NH⁷⁺ at a bond length of 0.3, 3dπ state: a lower bound for an excited state, by cutting at its nodes

An electron moves around two fixed nuclei on the z axis: A, of charge 7, at z = −0.15, and B, of charge 1, at z = 0.15. Its distances are a from A and b from B. In atomic units, without the constant Coulomb energy between A and B,
  H = −∇²/2 + V, with V = −7/a − 1/b.
Use the prolate spheroidal coordinates λ = 10(a + b)/3 and μ = 10(a − b)/3, and let p = λ² − μ², so that λ ≥ 1, −1 ≤ μ ≤ 1 and V = 40μ/p − 160λ/(3p). The eigenfunctions with angular momentum 1 about the axis can be taken to be (x + iy) times a function of λ times a function of μ. E is the energy of the one with no nodes in λ and one node in μ, named here by its united-atom limit. Numerically, E ≈ −3.56742 (computed). The task is to prove E ≥ −3.575 without a basis set.

With the factor x + iy taken out, 0.045p(H + 3.575) acts as the sum of
  L = −(λ² − 1)∂²/∂λ² − 4λ∂/∂λ + 0.160875λ² − 2.4λ and
  M = −(1 − μ²)∂²/∂μ² + 4μ∂/∂μ + 1.8μ − 0.160875μ².
Let F be L's eigenvalue with no nodes, and G be M's with one node. If −3.575 is replaced by a higher energy, F + G falls, because p > 0, and it vanishes at E. So the claim is that F + G ≥ 0. Numerically F ≈ −3.9529 and G ≈ 3.9687, so the two lower bounds can afford to lose 0.0158 between them.

To bound an eigenvalue with n nodes, cut the range at any n points. Vanishing there is n conditions, so by the min–max principle the eigenvalue is at least the lowest of the pieces' own lowest eigenvalues, for functions that vanish at the cuts. Nothing is lost if the cuts are at the true nodes. By Barta's inequality, a piece's lowest eigenvalue is at least the infimum of w = Lφ/φ, or Mφ/φ, for any smooth φ that is positive inside it. Take φ to be exp(−S) times a factor that vanishes at the cuts, with separate coefficients in S on each piece. Each round works on one variable, and first tries moving its cuts, if any are free to move. If there are none, or that wins back too little of the loss, it adds a term instead. The terms to try are drawn at random from a short list, with some constants sized from the computed mean of λ. They are judged by the total over the pieces, since moving the cuts can share out a gain. Optimized values are only computed. The losses come from the printed numbers, as does the final percentage, which is rounded up.

λ needs no cut.
On λ ≥ 1, with φ = exp(−αλ),
  w = −α²(λ² − 1) + (4α − 2.4)λ + 0.160875λ².
The best choice is α ≈ 0.271, for which inf w ≈ −4.88.

First cut μ at the node of the united atom's spherical harmonic, μ = 0.
On −1 ≤ μ ≤ 0, with φ = −μ exp(−αμ),
  w = 2α(1 − μ²)/μ + 4 − α²(1 − μ²) + (1.8 − 4α)μ − 0.160875μ².
The best choice is α ≈ 0.000, for which inf w ≈ 2.04.
On 0 ≤ μ ≤ 1, with φ = μ exp(−αμ),
  w = 2α(1 − μ²)/μ + 4 − α²(1 − μ²) + (1.8 − 4α)μ − 0.160875μ².
The best choice is α ≈ 0.133, for which inf w ≈ 4.97.

Round 1. The bounds lose 0.93 on F and 1.9 on G, so work on G. The lowest piece is −1 ≤ μ ≤ 0. A piece's level rises as it shrinks, so adjust the cut numerically, towards equal bounds. Rounded, the new cut is at μ = −0.147, and inf w on the pieces is 3.930 and 3.925.

Round 2. The bounds lose 0.93 on F and 0.044 on G, so work on F. The best S is about 0.27λ, for which w is −1.16, −3.80, −4.86, 8.86 and 105.98 at λ = 1, 4, 8, 20 and 43. Try another term in S:
  term | inf w
  1/(1 + λ) | −4.290
  1/λ | −4.648
  1/(10 + λ) | −4.179
  ln(1 + λ) | −4.052
  ln(λ) | −4.056
Keep ln(1 + λ), so that S = αλ + β ln(1 + λ).

Round 3. The bounds lose 0.099 on F and 0.044 on G, so work on F. The best S is about 0.40109λ − 1.097 ln(1 + λ), for which w is −2.829, −3.956, −4.027, −3.307 and −1.479 at λ = 1, 4, 8, 20 and 43. Try another term in S:
  term | inf w
  ln(λ) | −3.9655
  ln(10 + λ) | −3.9711
  λ² | not tried, as it would send w to −∞ for large λ
  1/λ | −3.9974
  1/(10 + λ) | −3.9977
Keep ln(λ), so that S = αλ + β ln(1 + λ) + γ ln(λ).

Round 4. The bounds lose 0.013 on F and 0.044 on G, so work on G. An attempt to move the cut gains little. The piece whose bound is furthest below its own computed level is −0.147 ≤ μ ≤ 1, where the best S is about 0.3005μ, for which w is 3.998, 3.995, 3.986, 3.961 and 3.938 at μ = −0.1, 0.2, 0.4, 0.7 and 0.9. Try another term in S:
  term | inf w on each piece
  ln(2 + μ) | 3.9618, 3.9695
  μ⁶ | 3.9535, 3.9528
  1/(2 − μ) | 3.9633, 3.9669
  μ³ | 3.9610, 3.9639
  μ⁴ | 3.9581, 3.9597
Keep ln(2 + μ), which has the highest total, so that S = αμ + β ln(2 + μ).

Round 5. The bounds lose 0.013 on F and 0.0069 on G, so work on F. The best S is about 0.40109λ − 0.351 ln(1 + λ) − 0.657 ln(λ), for which w is −3.965, −3.950, −3.963, −3.860 and −3.580 at λ = 1, 4, 8, 20 and 43. Try another term in S:
  term | inf w
  1/(1 + λ) | −3.9534
  λ² | not tried, as it would send w to −∞ for large λ
  ln(10 + λ) | −3.9551
  1/(10 + λ) | −3.9655
  1/λ | −3.9530
Keep 1/λ, so that S = αλ + β ln(1 + λ) + γ ln(λ) + δ/λ.

The bounds are now about −3.9530 and 3.9618, whose sum is safely positive. So it is enough to prove F ≥ −3.957 and G ≥ 3.957. On each piece, try subsets of the terms, and keep the fewest that leave room for rounding. Round their coefficients one at a time, optimizing the rest again. With these rounded coefficients, each piece's inequality is one for a polynomial on an interval, and is proved by Bernstein subdivision:
  λ ≥ 1: φ = exp(−S) with S = 0.401λ − 0.99 ln(λ) − 0.18/λ gives w ≥ −3.957
  −1 ≤ μ ≤ −0.147: φ = (−0.147 − μ) exp(−S) with S = 0.289μ + 0.02 ln(2 + μ) gives w ≥ 3.957
  −0.147 ≤ μ ≤ 1: φ = (0.147 + μ) exp(−S) with S = 0.26μ + 0.08 ln(2 + μ) gives w ≥ 3.957
Hence F + G ≥ 0, and E ≥ −3.575, which is within 0.22% of the computed E.